Gap of a frustration-free condensate with 3 modes

N bosons with annihilators a, b, c have the Hamiltonian H/N, where H = B₁†B₁ + B₂†B₂ + B₃†B₃ + 2B₄†B₄ + 2B₅†B₅ and
B₁ = a² − ab
B₂ = a² − c²
B₃ = ac − c²
B₄ = b² − bc
B₅ = b² − c²
Bound the least nonzero level Δ as N → ∞.

All bounds are rounded outwards (lower ones down, upper ones up). The percentage width comes from the printed bounds.

H is a sum of positive terms hᵢⱼ, one for each pair of particles. On monomials in the creation operators it acts by differentiation, and is an integer matrix. Two particles: H = [[4,−1,0,0,0,−2], [−2,1,0,0,0,0], [0,0,1,0,0,−2], [0,0,0,8,−2,−4], [0,0,0,−4,2,0], [−2,0,−1,−4,0,8]] on a²,ab,ac,b²,bc,c². So a pair term has norm at most 12.695.

Upper bounds. A condensate φ on which every B vanishes has zero energy. Move one boson to an eigenvector of the weighted sum of ∇B∇Bᵀ/|φ|². That state is an eigenstate of H/N up to an error of order 1/√N, so each nonzero eigenvalue x is at least Δ. For example, by amplitudes a:b:c,
1:1:1 has [[6,−1,−5], [−1,11,−10], [−5,−10,15]]/3, x(3x² − 32x + 65) = 0, so Δ ≤ (16 − √61)/3 ≤ 2.730.

Lower bounds. H² sums products of pair terms that coincide (≥ 0), share one particle (T) or are disjoint (R ≥ 0). If T + tR ≥ κH for n particles and some fixed t, averaging over the n-subsets of N particles gives T + tR(n − 3)/(N − 3) ≥ κH(N − 2)/(n − 2). For large N the left side is at most H², so Δ ≥ κ/(n − 2). For n = 3, κ is the least generalized eigenvalue away from the zero mode. On the class of connected states on which H acts:
a³,a²b,a²c,ab²,abc,ac²,b³,b²c,bc²,c³: H = [[12,−2,0,0,0,−2,0,0,0,0], [−6,6,0,−2,0,0,0,0,−2,0], [0,0,6,0,−1,−2,0,0,0,−6], [0,−2,0,10,−2,−4,0,0,0,0], [0,0,−2,−4,4,0,0,0,−2,0], [−6,0,−2,−4,0,10,0,0,0,−6], [0,0,0,0,0,0,24,−4,−4,0], [0,0,0,0,0,0,−12,12,−4,−12], [0,−2,0,0,−1,0,−12,−4,12,0], [0,0,−2,0,0,−2,0,−4,0,24]], T = [[102,−26,0,4,0,−20,0,0,4,12], [−78,28,0,−22,4,16,0,8,−12,0], [0,0,26,4,−5,−6,0,16,2,−96], [12,−22,4,34,−8,−16,0,0,4,24], [0,8,−10,−16,10,4,0,8,−14,0], [−60,16,−6,−16,2,52,0,16,0,−138], [0,0,0,0,0,0,408,−88,−64,48], [0,8,16,0,4,16,−264,144,−24,−240], [12,−12,2,4,−7,0,−192,−24,104,0], [12,0,−32,8,0,−46,48,−80,0,390]], κ = −1.384
That proves nothing.

Lower bounds on Δ as n grows. Knabe's version uses only the n-particle gap ε and the pair term's norm, and the other columns are κ/(n − 2):
n | largest matrix | gap ε of H ≥ | Knabe (ε − 12.695)/(n − 2) | t = 0 | t = 1 | t = 100 | seconds
3 | 10 | 3.09 | none | fails (≈ −1.4) | fails (≈ −1.4) | fails (≈ −1.4) | 0.01
4 | 15 | 5.827 | none | fails (≈ −0.019) | 0.806 | 2.637 | 0.02
5 | 21 | 8.839 | none | 0.611 | 1.44 | 2.703 | 0.03
7 | 36 | 14.72 | 0.405 | 1.05 | 1.97 | 2.718 | 0.03
10 | 66 | 23.11 | 1.30 | 1.30 | 2.27 | 2.7233 | 0.04
15 | 136 | 36.86 | 1.85 | 1.47 | 2.45 | 2.7261 | 0.09
25 | 351 | 64.23 | 2.24 | 1.59 | 2.57 | 2.7278 | 0.7

So 2.7278 ≤ Δ ≤ 2.730, a width of 0.081% of the upper bound. A worst state (uncertified) at n = 25, t = 100 has mean composition 35:33:32%, against 33:33:33% (100% in all before rounding) for the best condensate above.